Temple and Lehmann bounds for the Cornell potential for charmonium in the d wave

In the continuum in three dimensions, H = −0.625∇² + V(r), in GeV and GeV⁻¹, for two quarks of mass 1.6, with V(r) = −0.6/r + 0.2r. Bound the lowest level E with ℓ = 2, using N-term polynomials in r times r³ e^(−0.9r) or in r² times r³ e^(−0.1r²) as reduced radial functions. Errors are relative to the kinetic energy.

Bounds are rounded outwards (lower ones down, upper ones up), and Temple's parameter ρ is rounded down. Errors and the gap come from the printed numbers.

Temple's bound, E ≥ ⟨H⟩ − σ²/(ρ − ⟨H⟩) with σ² = ⟨H²⟩ − ⟨H⟩², follows from (H − E)(H − ρ) ≥ 0. It needs a ρ above ⟨H⟩ and no higher than the rest of this sector's spectrum. Interval arithmetic shows V + 3.75/r² ≥ 2.3942 + 0.0475566/sinh²(0.13r) − 2.187599375 sech²(0.13r). That Pöschl–Teller potential, a constant plus 0.625[α²s(s − 1)/sinh²(αr) − α²b(b + 1) sech²(αr)] with α = 0.13, s = 2.68 and b = 13.9, adds 0.625[−α²(b − s − 2n)²] to that constant for n nodes. It therefore has its second level at 2.3942 + 0.625[−(0.13·9.22)²] ≈ 1.4963, so take ρ = 1.49. For reference, node counting gives 1.0772765 < E < 1.0772766, with a kinetic energy near 0.473. The tables give the N-term Ritz upper bound, that state's variance and Temple bound, and Lehmann's lower bound. Brackets give errors from the middle of the node count's interval.

For u = r³ e^(−0.9r), Hu/u = 2.775/r − 0.50625 + 0.2r. ⟨1/r⟩ = 0.3 and ⟨r⟩ = 35/9 ≈ 3.88889, so ⟨H⟩ ≈ 1.10403. The square is 7.700625/r² − 2.8096875/r + 1.3662890625 − 0.2025r + 0.04r², so ⟨H²⟩ ≈ 0.83167 − 0.84291 + 1.36629 − 0.78750 + 0.69136 ≈ 1.25891 and σ² ≈ 0.04003. Temple subtracts 0.04003/0.3860 ≈ 0.1037.
With u normalized and ru added, the matrices of 1, H and H² are S ≈ [[1, 3.88889], [3.88889, 17.284]], H ≈ [[1.10403, 4.26304], [4.26304, 19.9506]] and G ≈ [[1.25891, 4.70832], [4.70832, 23.6581]]. From the unrounded entries, Ritz's equation is λ² − 2.719563λ + 1.783169 ≈ 0. Lehmann's bound, the best Temple bound in the span, is the root below ρ of det(G − ρH − λ(H − ρS)), here λ² − 4.27572λ + 3.39462 ≈ 0.
N | Ritz | its σ² | its Temple bound | Lehmann
1 | 1.1041 (5.7%) | 0.0400 | 1.000 (16%) | 1.000 (16%)
2 | 1.1032 (5.5%) | 0.03412 | 1.014 (13%) | 1.053 (5.1%)
3 | 1.08037 (0.65%) | 0.00364 | 1.0714 (1.2%) | 1.0740 (0.69%)
4 | 1.07828 (0.21%) | 0.00378 | 1.0690 (1.7%) | 1.0740 (0.69%)
6 | 1.077338 (0.013%) | 0.000129 | 1.07702 (0.054%) | 1.07711 (0.035%)
8 | 1.077290 (0.0028%) | 0.0000690 | 1.07712 (0.033%) | 1.077207 (0.015%)
At N = 8 (70 ms), the Ritz state's innermost 1% of probability carries 62% of σ², and its outermost 1% carries 20%. The node count's ρ = 1.506 would take Lehmann's bound to 1.077253 (0.0050%).

For u = r³ e^(−0.1r²), Hu/u = −0.6/r + 0.875 + 0.2r − 0.025r². ⟨1/r⟩ = 16√5/(75√π) ≈ 0.269134, ⟨r⟩ = 3.2√5/√π ≈ 4.03701 and ⟨r²⟩ = 35/2 = 17.5, so ⟨H⟩ ≈ 1.083422. The square is 0.36/r² − 1.05/r + 0.525625 + 0.38r − 0.00375r² − 0.01r³ + 0.000625r⁴, so ⟨H²⟩ ≈ 0.0288000 − 0.2825908 + 0.5256250 + 1.5340646 − 0.0656250 − 0.8074024 + 0.2460938 ≈ 1.178965 and σ² ≈ 0.005162. Temple subtracts 0.005162/0.4066 ≈ 0.01270.
Adding r²u gives S ≈ [[1, 17.5], [17.5, 393.75]], H ≈ [[1.08342, 19.1946], [19.1946, 472.835]] and G ≈ [[1.17897, 21.2242], [21.2242, 584.364]]. From the unrounded entries, Ritz's equation is λ² − 2.601393λ + 1.643974 ≈ 0. Lehmann's is λ² − 2.931060λ + 1.991981 ≈ 0.
N | Ritz | its σ² | its Temple bound | Lehmann
1 | 1.08343 (1.3%) | 0.00516 | 1.0707 (1.4%) | 1.0707 (1.4%)
2 | 1.0820 (1.0%) | 0.00478 | 1.0702 (1.5%) | 1.0708 (1.4%)
3 | 1.07827 (0.21%) | 0.00172 | 1.0740 (0.69%) | 1.0755 (0.38%)
4 | 1.07777 (0.10%) | 0.00108 | 1.0751 (0.46%) | 1.0756 (0.35%)
6 | 1.07740 (0.026%) | 0.000405 | 1.07641 (0.18%) | 1.07653 (0.16%)
8 | 1.077318 (0.0088%) | 0.000196 | 1.07684 (0.092%) | 1.07687 (0.086%)
At N = 8 (80 ms), the Ritz state's innermost 1% of probability carries 63% of σ², and its outermost 1% carries 8%.

With ρ = 1.49, the tables give at best 1.077207 ≤ E ≤ 1.077290, a gap of 0.018%.